Contact forces on a line: energy bounds for AAAABBB with masses 2 : 1

Particles on a continuous line, at zero total momentum, have H = Σpᵢ²/2mᵢ − Σgᵢⱼ δ(xᵢ − xⱼ), with ħ = 1, masses m_A = 2 and m_B = 1, and couplings g_AA = 0, g_AB = 2 and g_BB = −1. Like particles are bosons. Bound the bottom E of the spectrum of AAAABBB, and test its stability.

Bounds given as decimals are rounded outwards (lower ones down, upper ones up), and decimal values of ε down. Percentages come from the printed numbers.

Pairs. If the kinetic energy is shared out as Σaᵢⱼpᵢⱼ², with pᵢⱼ conjugate to xᵢ − xⱼ, each attractive pair contributes at least −g²/4a. With μ the reduced mass, the naive a = 1/(12μ) drops the pairs' overall motion, and Hall and Post's a = (mᵢ + mⱼ)/(2μΣm) does not. Their optimized version also mixes spectators' momenta into each pᵢⱼ (particles are numbered alphabetically). Percentages are gaps to the best upper bound, relative to its size.
The attractive pairs AB get a = 1/8 and E ≥ 12 × (−8) = −96 (323%), or a = 9/44 and E ≥ 12 × (−44/9) = −176/3 (159%). With p₁₅ = (p₁ − p₅)/2 + (3/274)(p₂ + p₃ + p₄) + (27/274)(p₆ + p₇), the shares can be a = 0.3482, rounded down, and E ≥ −34.47 (52%).

Orderings. Cut space into the orderings of the particles, and split each contact's g into shares y and y′ for the two orderings that meet there. In one ordering, give the particles numbers u that step up by y from left to right. Completing the squares |∂ᵢΨ + 2mᵢuᵢΨ|², with Σmu shifted to 0, absorbs those shares and leaves the energy ε = −2[Σmu² − (Σmu)²/Σm], so E ≥ min ε. One choice is y = g/2. Another is Barta's, 2mᵢuᵢ = −∂ᵢ ln ψ for ψ = exp(−Σκᵢⱼ|xᵢ − xⱼ|) with κ = μg, and then ε is ψ's local energy. Mirror images are counted together.
Here κ = 0 (AA), 4/3 (AB) and −1/2 (BB).
ordering | ε for y = g/2 | 2mu from ψ | its ε
AAAABBB | −23/11 | −4, −4, −4, −4, 19/3, 16/3, 13/3 | −179/3
AAABABB | −313/11 | −4, −4, −4, 11/3, −4/3, 16/3, 13/3 | −385/9
AAABBAB | −166/11 | −4, −4, −4, 11/3, 8/3, 4/3, 13/3 | −289/9
AAABBBA | −47/11 | −4, −4, −4, 11/3, 8/3, 5/3, 4 | −83/3
AABAABB | −289/11 | −4, −4, 1, −4/3, −4/3, 16/3, 13/3 | −33
AABABAB | −768/11 | −4, −4, 1, −4/3, 8/3, 4/3, 13/3 | −67/3
AABABBA | −460/11 | −4, −4, 1, −4/3, 8/3, 5/3, 4 | −161/9
AABBAAB | −163/11 | −4, −4, 1, 0, 4/3, 4/3, 13/3 | −169/9
AABBABA | −411/11 | −4, −4, 1, 0, 4/3, 5/3, 4 | −43/3
AABBBAA | −5 | −4, −4, 1, 0, −1, 4, 4 | −17
ABAAABB | −201/11 | −4, −5/3, −4/3, −4/3, −4/3, 16/3, 13/3 | −91/3
ABAABAB | −576/11 | −4, −5/3, −4/3, −4/3, 8/3, 4/3, 13/3 | −59/3
ABAABBA | −324/11 | −4, −5/3, −4/3, −4/3, 8/3, 5/3, 4 | −137/9
ABABAAB | −672/11 | −4, −5/3, −4/3, 0, 4/3, 4/3, 13/3 | −145/9
ABABABA | −96 | −4, −5/3, −4/3, 0, 4/3, 5/3, 4 | −35/3
ABBAAAB | −124/11 | −4, −5/3, −8/3, 4/3, 4/3, 4/3, 13/3 | −59/3
BAAAABB | −49/11 | −13/3, −4/3, −4/3, −4/3, −4/3, 16/3, 13/3 | −313/9
BAAABAB | −320/11 | −13/3, −4/3, −4/3, −4/3, 8/3, 4/3, 13/3 | −217/9
BAABAAB | −32 | −13/3, −4/3, −4/3, 0, 4/3, 4/3, 13/3 | −185/9
Halving is limited by ABABABA, where u = (0, 1, 2, 3, 4, 5, 6) and E ≥ −2[147 − 33²/11] = −96 (323%). Barta's choice is limited by AAAABBB, and gives E ≥ −179/3 (163%).

Best shares. Maximizing min ε, with y + y′ ≥ g at each contact, is a convex problem, whose solution is rounded here. The last column compares its multipliers with the orderings' probabilities in the best one-term trial state, each rounded so that they add up to 1.
ordering | y | ε | probability
AAAABBB | 0, 0, 0, 2.76, −0.5, −0.5 | −23.29 | 0.040 / 0.020
AAABABB | 0, 0, 1.82, −0.76, 1.81, −0.5 | −23.51 | 0.049 / 0.029
AAABBAB | 0, 0, 2.08, −0.5, 0.19, 0.99 | −23.38 | 0.049 / 0.038
AAABBBA | 0, 0, 2.29, −0.5, −0.5, 1.01 | −23.32 | 0.032 / 0.032
AABAABB | 0, 0.96, 0.18, 0, 2.04, −0.5 | −23.29 | 0.058 / 0.044
AABABAB | 0, 1.14, −0.08, 1, −0.04, 1.14 | −23.38 | 0.058 / 0.057
AABABBA | 0, 1.31, −0.29, 1.29, −0.5, 0.86 | −23.50 | 0.039 / 0.047
AABBAAB | 0, 1.36, −0.5, 1, 0, 1.34 | −23.27 | 0.057 / 0.062
AABBABA | 0, 1.52, −0.5, 0.71, 0.32, 0.66 | −23.47 | 0.039 / 0.051
AABBBAA | 0, 1.68, −0.5, −0.5, 1.68, 0 | −23.28 | 0.016 / 0.019
ABAAABB | 0.18, 1.04, 0, 0, 2.19, −0.5 | −23.40 | 0.067 / 0.058
ABAABAB | 0.29, 0.86, 0, 1.23, −0.19, 1.25 | −23.53 | 0.070 / 0.076
ABAABBA | 0.41, 0.69, 0, 1.52, −0.5, 0.75 | −23.18 | 0.048 / 0.063
ABABAAB | 0.42, 0.64, 0.27, 0.77, 0, 1.46 | −23.46 | 0.069 / 0.083
ABABABA | 0.54, 0.48, 0.48, 0.48, 0.48, 0.54 | −23.53 | 0.024 / 0.034
ABBAAAB | 0.64, −0.5, 1.73, 0, 0, 1.59 | −23.31 | 0.066 / 0.076
BAAAABB | 1.82, 0, 0, 0, 2.34, −0.5 | −23.34 | 0.083 / 0.070
BAAABAB | 1.71, 0, 0, 1.44, −0.34, 1.36 | −23.44 | 0.090 / 0.091
BAABAAB | 1.58, 0, 0.56, 0.56, 0, 1.58 | −23.34 | 0.046 / 0.050
So E ≥ −23.53, and with six decimals in y, E ≥ −23.38 (3.1%, 0.2 s).

Upper bounds. The state exp(−Σ c × gap between neighbours) is continuous if each rate c depends only on the two groups that the gap separates, and an ordering then has weight Π1/c, as does its mirror image.
Barta's ψ has c = 4 (A|AAABBB), 13/3 (B|AAAABB), 8 (AA|AABBB), 17/3 (AB|AAABB), 29/3 (BB|AAAAB), 12 (AAA|ABBB), 7 (AAB|AABB), 25/3 (ABB|AAAB) and 16 (BBB|AAAA), and the weighted mean of its ε gives E ≤ −21.53. Rates (4.8, 4, 8.7, 6.5, 8.5, 12, 8.1, 8.8, 13) give −22.49, and a sum of six such terms gives −22.68 (14 s).

Result. The same method bounds the fragments, whose energies are the break-up thresholds. For the whole cluster, −23.38 ≤ E ≤ −22.68. The thresholds obey E(AAAABB) ≥ −15.35, E(AAABBB) ≥ −15.07, E(AAABB) + E(AB) ≥ −11.62 and E(AABB) + E(AAB) ≥ −8.89, and the rest are no lower than the last, so AAAABBB is stable by at least 7.3.